The scattering length of the potential e^(−r) + 12r²e^(−4r) in the s wave, bounded by its Born series

In the continuum in three dimensions, H = −∇² + g v(r) (ħ = 1, mass ½), with v(r) = e^(−r) + 12r²e^(−4r). At zero energy and ℓ = 0 the radial function R approaches 1 − a/r. How tightly do N Born terms confine a at g = −0.67 and g = 6, and what changes with v multiplied by e^(−r)?

Bounds are rounded outwards (lower ones down, upper ones up), as is the limit on the eigenvalues x, but coefficients in formulas go to the nearest. Percentages, except shares of μ, come from the printed numbers.

Expand r R = Σ(−g)ⁿfₙ from the free solution f₀ = r. Later orders are bounded and solve −fₙ₊₁″ = v fₙ with fₙ₊₁(0) = 0. Then a = m₀g − m₁g² + m₂g³ − …, with mₙ = fₙ₊₁(∞).

v f₀ = r e^(−r) + 12r³e^(−4r)
f₁ = 73/32 − (2 + r)e^(−r) − (9/32 + 27r/32 + 9r²/8 + 3r³/4)e^(−4r)
m₀ = 73/32 = 2.28125
v f₁ = 73e^(−r)/32 − (2 + r)e^(−2r) + 219r²e^(−4r)/8 − (9/32 + 27r/32 + 201r²/8 + 51r³/4)e^(−5r) − (27r²/8 + 81r³/8 + 27r⁴/2 + 9r⁵)e^(−8r)
f₂ = 732099473/409600000 − 73e^(−r)/32 + (3/4 + r/4)e^(−2r) − (657/1024 + 219r/128 + 219r²/128)e^(−4r) + (36387/100000 + 24099r/20000 + 1617r²/1000 + 51r³/100)e^(−5r) + (2835/131072 + 4293r/32768 + 729r²/2048 + 513r³/1024 + 99r⁴/256 + 9r⁵/64)e^(−8r)
m₁ ≈ 1.787352
m₂ ≈ 1.551880, m₃ ≈ 1.368196, m₄ ≈ 1.209529, m₅ ≈ 1.069805, m₆ ≈ 0.9463144

These are moments of a positive measure μ on the eigenvalues x of the Birman–Schwinger kernel K = √v (−∇²)⁻¹ √v, and a = ∫ g dμ/(1 + gx). Here Tr K = 41/32 = 1.28125 and Tr K² = 8386463/10240000 ≈ 0.81899, which exceeds each x², so 0 < x < 1/1.1. For g > −1.1, Jensen's inequality for dμ shows that (73g/32)/(1 + 0.783497g) is below a for repulsion and above it for attraction. For x dμ it gives a ≤ 73g/32 − 1.78735g²/(1 + 0.868257g). For (1 − 1.1x)dμ, whose mean is (m₁ − 1.1m₂)/(m₀ − 1.1m₁) ≈ 0.254738, it gives a ≥ 0.437855g/(1 + 0.254738g) + 1.84340g/(1 + 10g/11). With m₀m₂ − m₁² ≈ 0.34560, m₀m₃ − m₁m₂ ≈ 0.34744 and m₁m₃ − m₂² ≈ 0.037116, the two-point Gauss rule sharpens the first formula to (73g/32 + 0.506058g²)/(1 + 1.00533g + 0.107397g²). Decimals are shown rounded, while these formulas, the Born sums and the bounds use unrounded ones. The tables use such rules for N moments, fixing nodes at the ends of the range as needed (Radau, Lobatto), and gaps are relative to a as found by direct integration.

At g = −0.67 the sector has no bound state, since 0.67 < 1.1:
N | Born sum | lower | upper | gap
1 | −1.528 | −3.91 | −1.52 | 69%
2 | −2.331 | −3.59 | −3.21 | 11%
3 | −2.798 | −3.514 | −3.446 | 2.0%
4 | −3.073 | −3.489 | −3.47339 | 0.45%
5 | −3.237 | −3.47506 | −3.474088 | 0.028%
6 | −3.333 | −3.474149 | −3.47411313 | 0.0010%
Direct integration (uncertified) gives −3.47411348, so the four-term sum misses by 12% and the Gauss rule by 0.021%.

At g = 6 the series diverges, its radius being below m₀/m₁ ≈ 1.276:
N | Born sum | lower | upper | gap
1 | 13.69 | 2.12 | 13.7 | 391%
2 | −50.66 | 2.40 | 3.72 | 45%
3 | 284.5 | 2.75 | 3.33 | 20%
4 | −1489 | 2.927 | 3.18 | 8.5%
5 | 7917 | 2.935 | 2.9691 | 1.2%
6 | −42000 | 2.96036 | 2.9674 | 0.24%
7 | 222900 | 2.96049 | 2.961098 | 0.021%
Direct integration (uncertified) gives 2.961013, so the upper bound has 87% of the slack at N = 4.

With v multiplied by e^(−r):
v f₀ = r e^(−2r) + 12r³e^(−5r)
f₁ = 4277/12500 − (1/4 + r/4)e^(−2r) − (288/3125 + 216r/625 + 72r²/125 + 12r³/25)e^(−5r)
m₀ = 4277/12500 = 0.34216
m₁ ≈ 0.08081468, m₂ ≈ 0.02077647, m₃ ≈ 0.005399033
Now Tr K = 913/2500 = 0.3652, so 0 < x < 1/2.7. For g > −2.7, 0.268540g/(1 + 0.199404g) + 0.0736201g/(1 + 10g/27) ≤ a ≤ 4277g/12500 − 0.0808147g²/(1 + 0.257088g). At g = −0.67 that is −0.27328 ≤ a ≤ −0.273074, around the integrated −0.27309150, a gap of 0.075% instead of 2.0%. The Gauss rule (4277g/12500 + 0.0188313g²)/(1 + 0.291226g + 0.00806318g²) gives a ≤ −0.27309139. Numerically, the largest x is 1/3.841 instead of 1/1.130, and its share of μ 89% instead of 87%.